Sums of squares for a spin-½ chain with YXY, XZ, ZX and Z terms

Each site n ∈ ℤ has a spin ½, with Pauli matrices Xₙ, Yₙ, Zₙ, and

H = Σₙ [−YₙXₙ₊₁Yₙ₊₂ + 0.75 (XₙZₙ₊₁ + ZₙXₙ₊₁) + 0.5 Zₙ].

Bound the ground-state energy per site, e, by writing H as a constant plus squares.

Bounds are rounded outwards (lower ones down, upper ones up), but values after ≈ are rounded to the nearest. Gaps come from the printed numbers.

Term by term, e ≥ −3. Anticommuting terms do better, with a term shared among its translates where that helps: (−Y₁X₂Y₃ + 0.75Z₁X₂ + 0.5Z₂)² = 1.8125 and (0.375X₁Z₂ + 0.375X₂Z₃)² = 0.28125, so e ≥ −√1.8125 − √0.28125 ≥ −1.877.

A square A†A has a nonnegative mean, and a Pauli string's lies in [−1, 1]. Write ≃ for equality once summed over translates.
A = 9 + 4Z₂ + 6Z₁X₂ − 5Y₁X₂Y₃ has A†A = 158 + 72Z₂ + 108Z₁X₂ − 90Y₁X₂Y₃ ≃ 158 + 72Z₁ + 108Z₁X₂ − 90Y₁X₂Y₃.
B = 5 + 3X₂Z₃ + 3X₃Z₄ − 3Y₁X₂Y₃ has B†B = 52 + 30X₂Z₃ + 30X₃Z₄ − 30Y₁X₂Y₃ ≃ 52 + 60X₁Z₂ − 30Y₁X₂Y₃.
The summand of H is then ≃ (1/144) A†A + (1/80) B†B − 629/360, so e ≥ −629/360 ≈ −1.7472.

A better choice:
C = 9 − X₃ + 3Z₃ + 4X₂Z₃ + 4X₃Z₄ − 5Y₁X₂Y₃ has C†C = 148 + 24X₂ − 18X₃ + 54Z₃ − 8Z₄ + 72X₂Z₃ + 72X₃Z₄ − 90Y₁X₂Y₃ ≃ 148 + 6X₁ + 46Z₁ + 144X₁Z₂ − 90Y₁X₂Y₃.
D = 12 − 2X₂ + 4Z₂ + 5Z₁X₂ + 5Z₂X₃ − 7Y₂X₃Y₄ has D†D = 263 − 20Z₁ − 48X₂ + 96Z₂ + 40X₃ + 120Z₁X₂ + 120Z₂X₃ − 168Y₂X₃Y₄ ≃ 263 − 8X₁ + 76Z₁ + 240Z₁X₂ − 168Y₁X₂Y₃.
The summand of H is then ≃ (1/192) C†C + (1/320) D†D − 1529/960 − (1/160) X₁ + (11/480) Z₁ − (1/160) Y₁X₂Y₃, so e ≥ −1529/960 − 1/160 − 11/480 − 1/160 = −521/320 ≈ −1.6281.

A better choice:
E = 3 + 5Z₄ + 5iX₁Y₂ − 10iY₁Z₂ − 4X₂Z₃ − 5iY₂X₃ − 11Y₂Y₃ + Z₃X₄ − 4iY₁X₃ has E†E = 338 + 110Z₃ + 30Z₄ + 40Y₁Y₂ + 100Z₁X₂ − 24X₂Z₃ − 66Y₂Y₃ + 168Z₂X₃ + 6Z₃X₄ − 50X₁X₃ − 8X₂X₄ + 40X₁Z₂Z₃ − 252Y₁X₂Y₃ + 168Y₁Y₂Z₃ − 40X₂Z₃Z₄ + 10Y₂Y₃X₄ − 110Y₂Y₃Z₄ + 8Y₁Y₃X₄ ≃ 338 + 140Z₁ − 24X₁Z₂ − 26Y₁Y₂ + 274Z₁X₂ − 58X₁X₃ − 252Y₁X₂Y₃ + 10Y₁Y₂X₃ + 58Y₁Y₂Z₃ + 8Y₁Y₃X₄.
F = 11 + 6X₂Z₃ + iY₂X₃ − 4iY₂Z₃ + 5X₃Z₄ + 4Z₃X₄ − 7Y₁X₂Y₃ has F†F = 264 + 48Z₂ + 132X₂Z₃ + 110X₃Z₄ + 40Y₃Y₄ + 88Z₃X₄ + 48X₂X₄ − 154Y₁X₂Y₃ − 8Y₂Y₃X₄ − 40Y₂Y₃Z₄ ≃ 264 + 48Z₁ + 242X₁Z₂ + 40Y₁Y₂ + 88Z₁X₂ + 48X₁X₃ − 154Y₁X₂Y₃ − 8Y₁Y₂X₃ − 40Y₁Y₂Z₃.
G = 11 + iY₁Z₂ + 9X₂Z₃ − 5iY₂Z₃ + 6X₃Z₄ + 2Z₃X₄ + 3iY₁X₃ − 5Y₁X₂Y₃ has G†G = 302 + 90Z₂ + 168X₂Z₃ − 10Y₂Y₃ + 6Z₂X₃ + 132X₃Z₄ + 24Y₃Y₄ + 44Z₃X₄ + 36X₂X₄ − 164Y₁X₂Y₃ + 18Y₁Y₂Z₃ − 60Y₂Y₃Z₄ − 12Y₁Y₃X₄ ≃ 302 + 90Z₁ + 300X₁Z₂ + 14Y₁Y₂ + 50Z₁X₂ + 36X₁X₃ − 164Y₁X₂Y₃ − 42Y₁Y₂Z₃ − 12Y₁Y₃X₄.
The summand of H is then ≃ 0.00206 E†E + 0.00112 F†F + 0.00176 G†G − 1.52348 − 0.00056 Z₁ + 0.0004 X₁Z₂ − 0.01588 Y₁Y₂ − 0.001 Z₁X₂ + 0.00236 X₁X₃ − 0.01976 Y₁X₂Y₃ − 0.01164 Y₁Y₂X₃ − 0.00076 Y₁Y₂Z₃ + 0.00464 Y₁Y₃X₄, so e ≥ −1.58048, after subtracting the sizes of the leftover strings.

Matrix-product states of bond dimension χ give e ≤ −1.273 (χ = 2), −1.338 (χ = 4) and −1.341 (χ = 8 to 32). From its unrounded means, the best has ⟨E†E⟩ = 40.3, ⟨F†F⟩ = 42 and ⟨G†G⟩ = 36.1. With their weights these contribute 0.083 + 0.047 + 0.064 = 0.194 to its excess of about 0.239 over −1.58048, and the leftover strings the rest. The best product state found has −1.122, which puts the correlation energy at about 0.219. Gaps to −1.341 below are fractions of that.

A semidefinite program finds the best squares built from all strings, of limited length, in a window of sites, with leftover terms of H bounded by their size:

most factors | most sites spanned | window | strings | e ≥ | gap | time
1 | 1 | 4 | 13 | −2.563 | 558% | 0.02 s
1 | 1 | 12 | 37 | −2.562 | 558% | 0.04 s
2 | 2 | 4 | 40 | −1.472 | 60% | 0.05 s
2 | 2 | 10 | 112 | −1.421 | 37% | 0.5 s
2 | 3 | 6 | 100 | −1.402 | 28% | 0.2 s
3 | 3 | 4 | 112 | −1.446 | 48% | 0.1 s
3 | 3 | 6 | 208 | −1.377 | 16% | 3 s
2 | 3 | 10 | 184 | −1.385 | 20% | 2 s

So −1.377 ≤ e ≤ −1.341. The lower bound comes from the row (3, 3, 6), by a separate certificate that is not printed. The row (2, 3, 6) falls from −1.402 to −1.414 when the squares may not use Yₙ anywhere, −1.410 without XₙXₙ₊₁, −1.409 without Xₙ, −1.408 without XₙYₙ₊₁, −1.408 without YₙXₙ₊₁, −1.406 without YₙYₙ₊₁, −1.405 without YₙZₙ₊₁ and −1.405 without ZₙYₙ₊₁. Other strings, which it uses no more than these, were not tested.

uncertified mean | best row's optimum | trial state
YₙXₙ₊₁Yₙ₊₂ | 0.455 | 0.327
XₙZₙ₊₁ | −0.453 | −0.484
ZₙXₙ₊₁ | −0.453 | −0.484
Zₙ | −0.484 | −0.579
YₙYₙ₊₁ | 0.198 | 0.184
XₙXₙ₊₂ | 0.225 | 0.263
YₙYₙ₊₁Xₙ₊₂ | 0.258 | 0.279
YₙYₙ₊₁Zₙ₊₂ | 0.104 | 0.062
YₙYₙ₊₂Xₙ₊₃ | −0.0004 | 0.030